An expectation value from energy bounds for a linear rotor in an axial field

(a) A linear rotor has H = L² + V with V = 2 cos²θ, in units of its rotational constant. E₀ is its lowest energy. Enclose ⟨cos²θ⟩₀, the average in the eigenstate of energy E₀.
(b) As in (a), with V = 16 cos²θ.

Bounds are rounded outwards (lower ones down, upper ones up). Gaps and percentages come from the rounded numbers as printed.

(a) The ground state has no node, so work among functions of θ alone. Here ∇²ψ = ψ″ + ψ′ cot θ, with weight sin θ. With c = cos θ ∈ [−1, 1], V = 2c².

If H + λO ≥ e, then E₀ + λ⟨O⟩₀ ≥ e. With an upper bound on E₀, each sign of λ bounds ⟨O⟩₀ from one side. Here O = c². Take ψ = 1 − c²/3 + c⁴/20, so that ψ′ = (2c/3 − c³/5) sin θ. Averaging over the normalized measure, ⟨cⁿ⁺²⟩/⟨cⁿ⟩ = (n + 1)/(n + 3) and odd moments vanish, so ⟨c²⟩ = 1/3, ⟨c⁴⟩ = 1/5, ⟨c⁶⟩ = 1/7, ⟨c⁸⟩ = 1/9 and ⟨c¹⁰⟩ = 1/11. Then
  norm = ⟨c⁸/400 − c⁶/30 + 19c⁴/90 − 2c²/3 + 1⟩ = 1/3600 − 1/210 + 19/450 − 2/9 + 1 = 20551/25200
  kinetic = ⟨−c⁸/25 + 23c⁶/75 − 32c⁴/45 + 4c²/9⟩ = −1/225 + 23/525 − 32/225 + 4/27 = 214/4725
  potential = ⟨c¹⁰/200 − c⁸/15 + 19c⁶/45 − 4c⁴/3 + 2c²⟩ = 1/2200 − 1/135 + 19/315 − 4/15 + 2/3 = 188509/415800
and E₀ ≤ (214/4725 + 188509/415800)/(20551/25200) < 0.6115. That decimal is used below.

For real W(θ), integrating ‖ψ′ + Wψ‖² by parts gives H = A†A + U, with A = d/dθ + W and U = V + div W − W², where div W = W′ + W cot θ. As A†A ≥ 0, H ≥ inf U, and a number lies under U if the difference can be written with no negative term.

With λ = 1/3, V becomes 7c²/3. For W = (−c³/10 − 7c/10) sin θ,
  div W = −c⁴/2 − 9c²/5 + 7/10 and W² = −c⁸/100 − 13c⁶/100 − 7c⁴/20 + 49c²/100
  U = c⁸/100 + 13c⁶/100 − 3c⁴/20 + 13c²/300 + 7/10
  U − 7/10 = c⁸/100 + 13c⁶/100 − 3c⁴/20 + 13c²/300 = (27/208)c²(c² − 26/45)² + c⁸/100 + c⁶/5200 ≥ 0
so H + (1/3)O ≥ 7/10 = 0.7. Hence ⟨O⟩₀ ≥ (7/10 − 0.6115)/(1/3) = 531/2000 > 0.265.

With λ = −1/3, V becomes 5c²/3. For W = −(c/2) sin θ,
  div W = 1/2 − 3c²/2 and W² = c²/4 − c⁴/4
  U = c⁴/4 − c²/12 + 1/2
  U − 71/144 = c⁴/4 − c²/12 + 1/144 = (1/4)(c² − 1/6)² ≥ 0
so H − (1/3)O ≥ 71/144 > 0.493. Hence ⟨O⟩₀ ≤ (71/144 − 0.6115)/(−1/3) = 533/1500 < 0.356.

So 0.265 ≤ ⟨cos²θ⟩₀ ≤ 0.356, a gap of 33% of the observable's standard deviation (0.277). Numerically (uncertified) ⟨cos²θ⟩₀ ≈ 0.2800. On the same scale the lower bound misses it by 5.4%, and the upper by 27%.

(b) With c = cos θ ∈ [−1, 1], V = 16c².

Take ψ = 1 − 3c²/2 + 5c⁴/8, so that ψ′ = (3c − 5c³/2) sin θ. Averaging over the normalized measure, ⟨cⁿ⁺²⟩/⟨cⁿ⟩ = (n + 1)/(n + 3) and odd moments vanish, so ⟨c²⟩ = 1/3, ⟨c⁴⟩ = 1/5, ⟨c⁶⟩ = 1/7, ⟨c⁸⟩ = 1/9 and ⟨c¹⁰⟩ = 1/11. Then
  norm = ⟨25c⁸/64 − 15c⁶/8 + 7c⁴/2 − 3c² + 1⟩ = 25/576 − 15/56 + 7/10 − 1 + 1 = 9587/20160
  kinetic = ⟨−25c⁸/4 + 85c⁶/4 − 24c⁴ + 9c²⟩ = −25/36 + 85/28 − 24/5 + 3 = 341/630
  potential = ⟨25c¹⁰/4 − 30c⁸ + 56c⁶ − 48c⁴ + 16c²⟩ = 25/44 − 10/3 + 8 − 48/5 + 16/3 = 213/220
and E₀ ≤ (341/630 + 213/220)/(9587/20160) < 3.1742. That decimal is used below.

With λ = 7, V becomes 23c². For W = (−7c³/4 − 47c/12) sin θ,
  div W = −35c⁴/4 − 13c²/2 + 47/12 and W² = −49c⁸/16 − 511c⁶/48 − 235c⁴/144 + 2209c²/144
  U = 49c⁸/16 + 511c⁶/48 − 1025c⁴/144 + 167c²/144 + 47/12
  U − 47/12 = c²(c² − 1/3)²(49c²/16 + 155/16) + 3c²(c² − 1/6)² ≥ 0
so H + 7O ≥ 47/12 > 3.916. Hence ⟨O⟩₀ ≥ (47/12 − 3.1742)/7 = 1591/15000 > 0.106.

With λ = −3, V becomes 13c². For W = (−c³ − 68c/25) sin θ,
  div W = −5c⁴ − 129c²/25 + 68/25 and W² = −c⁸ − 111c⁶/25 − 1224c⁴/625 + 4624c²/625
  U = c⁸ + 111c⁶/25 − 1901c⁴/625 + 276c²/625 + 68/25
  U − 27/10 = c²(c² − 1/3)²(c² + 383/75) + (472/1875)(c² − 1/4)² + c²/16875 + 8/1875 ≥ 0
so H − 3O ≥ 27/10 = 2.7. Hence ⟨O⟩₀ ≤ (27/10 − 3.1742)/(−3) = 2371/15000 < 0.159.

So 0.106 ≤ ⟨cos²θ⟩₀ ≤ 0.159, a gap of 33% of the observable's standard deviation (0.163). Numerically (uncertified) ⟨cos²θ⟩₀ ≈ 0.1287. On the same scale the lower bound misses it by 14%, and the upper by 19%.